Periodic minorants for the fluxonium potential 4φ² + cos φ + 0.5 cos 2φ

A Josephson junction shunted by an inductor, at half a flux quantum, has H = 4n² + V in units of its charging energy, with V = 4φ² + cos φ + 0.5 cos 2φ. Here n = −i d/dφ, and φ runs over the whole line. Bound the two lowest levels, E₀ and E₁.

Bounds, including those on π² and E₁ − E₀, are rounded outwards (lower ones down, upper ones up). Gaps come from the printed numbers.

Replacing the cosines by −1.5 leaves an oscillator of frequency 8, so E₀ ≥ 2.50 and E₁ ≥ 10.50. To do better, take a whole number M, put z = cos(φ/M), and keep the first J of the positive terms in φ² = M²[2(1 − z) + (1/3)(1 − z)² + (4/45)(1 − z)³ + …], for |φ| ≤ πM. Neumann cuts at ±πM only lower the levels, so in each parity the lesser of the inner level and the least V outside is a lower bound. With M = 1, V > 37.7 outside, as π² > 9.8, and J = 1 gives V ≥ z² − 7z + 7.5 inside. The inner problem's lowest even and odd states ψ have the sign of a factor G, so μₜ = ∫zᵗGψ dφ are moments of a positive measure (Handy and Bessis). Write (H − E)Gh(z) = GR, with primes for d/dz. Then ∫GRψ dφ = 0 is their recursion.
For E₀, with G = 1 and μ₀ = 1:
  R = (4z² − 4)h″ + 4zh′ + (z² − 7z + 7.5 − E)h
  μₜ₊₂ − 7μₜ₊₁ + [0.5(8t² + 15) − E]μₜ − 4t(t − 1)μₜ₋₂ = 0
  μ₂ = −7.5 + E + 7μ₁
  μ₃ = −52.5 + 7E + 37.5μ₁ + Eμ₁
  μ₄ = −183.25 + 18E + E² + 98μ₁ + 14Eμ₁
At E = 4.4,
  h = z² + 3z + 2.8
  h′ = 2z + 3
  h″ = 2
  R = z⁴ − 4z³ + 0.9z² + 1.7z + 0.68
R is positive for −1 < z < 1. As h > 0 too, the local energy E + R/h exceeds E, and E₀ > 4.4 (Barta).
For E₁, with G = sin(φ/2) and μ₀ = 1:
  R = (4z² − 4)h″ + (8z + 4)h′ + (z² − 7z + 8.5 − E)h
  μₜ₊₂ − 7μₜ₊₁ + [0.5(8t² + 8t + 17) − E]μₜ + 4tμₜ₋₁ − 4t(t − 1)μₜ₋₂ = 0
  μ₂ = −8.5 + E + 7μ₁
  μ₃ = −63.5 + 7E + 32.5μ₁ + Eμ₁
  μ₄ = −160.25 + 8E + E² − 8μ₁ + 14Eμ₁
At E = 10,
  h = z² + 4z + 4.5
  h′ = 2z + 4
  h″ = 2
  R = z⁴ − 3z³ − z² + 2.5z + 1.25
R is positive for −1 < z < 1, with minimum 0.16 at z ≈ −0.568. Also h > 0, so E₁ > 10.

The table has the best bounds found for other M and J too, each with an exactly checked h. Diagonalization guides the choice of M, E and the highest moment, and the times leave out the lower orders run first. The gap is from E₀'s lower bound to its best upper bound, which is given below, relative to E₁ − E₀ ≈ 7.24.

M | J | highest moment in either parity | E₀ ≥ | E₁ ≥ | gap | seconds
1 | 1 | 8 | 4.59 | 10.2 | 0.049 | 0.1
1 | 2 | 8 | 4.847 | 11.50 | 0.013 | 0.2
2 | 1 | 12 | 4.865 | 11.82 | 0.011 | 0.2
2 | 3 | 16 | 4.94174 | 12.1775 | 1.1×10⁻⁴ | 0.3
3 | 4 | 24 | 4.9425617 | 12.183730 | 9.7×10⁻⁷ | 0.8
4 | 8 | 32 | 4.9425659 | 12.183794248 | 3.9×10⁻⁷ | 1

For M = 2 and J = 3 the potential is (360z⁴ − 128z³ + 684z² − 4224z + 3443)/90. Moments up to z⁴, z⁸, z¹² and z¹⁶ give E₀ ≥ 1.4, 4.923, 4.9414 and 4.94174.

From above, a Gaussian of variance v, and φ times it, have the energies
  1/v + 4v + exp(−0.5v) + 0.5 exp(−2v)
  3/v + 12v + (1 − v) exp(−0.5v) + 0.5(1 − 4v) exp(−2v)

oscillator states of each parity | v | E₀ ≤ | E₁ ≤
1 | 0.5 | 4.963 | 12.206
4 | 0.5 | 4.9425696 | 12.183805
12 | 0.5 | 4.9425687 | 12.183794265
45 | 0.2 | 4.9425687 | 12.183794265

So the best bounds put the transition energy E₁ − E₀ in [7.24122554, 7.24122837].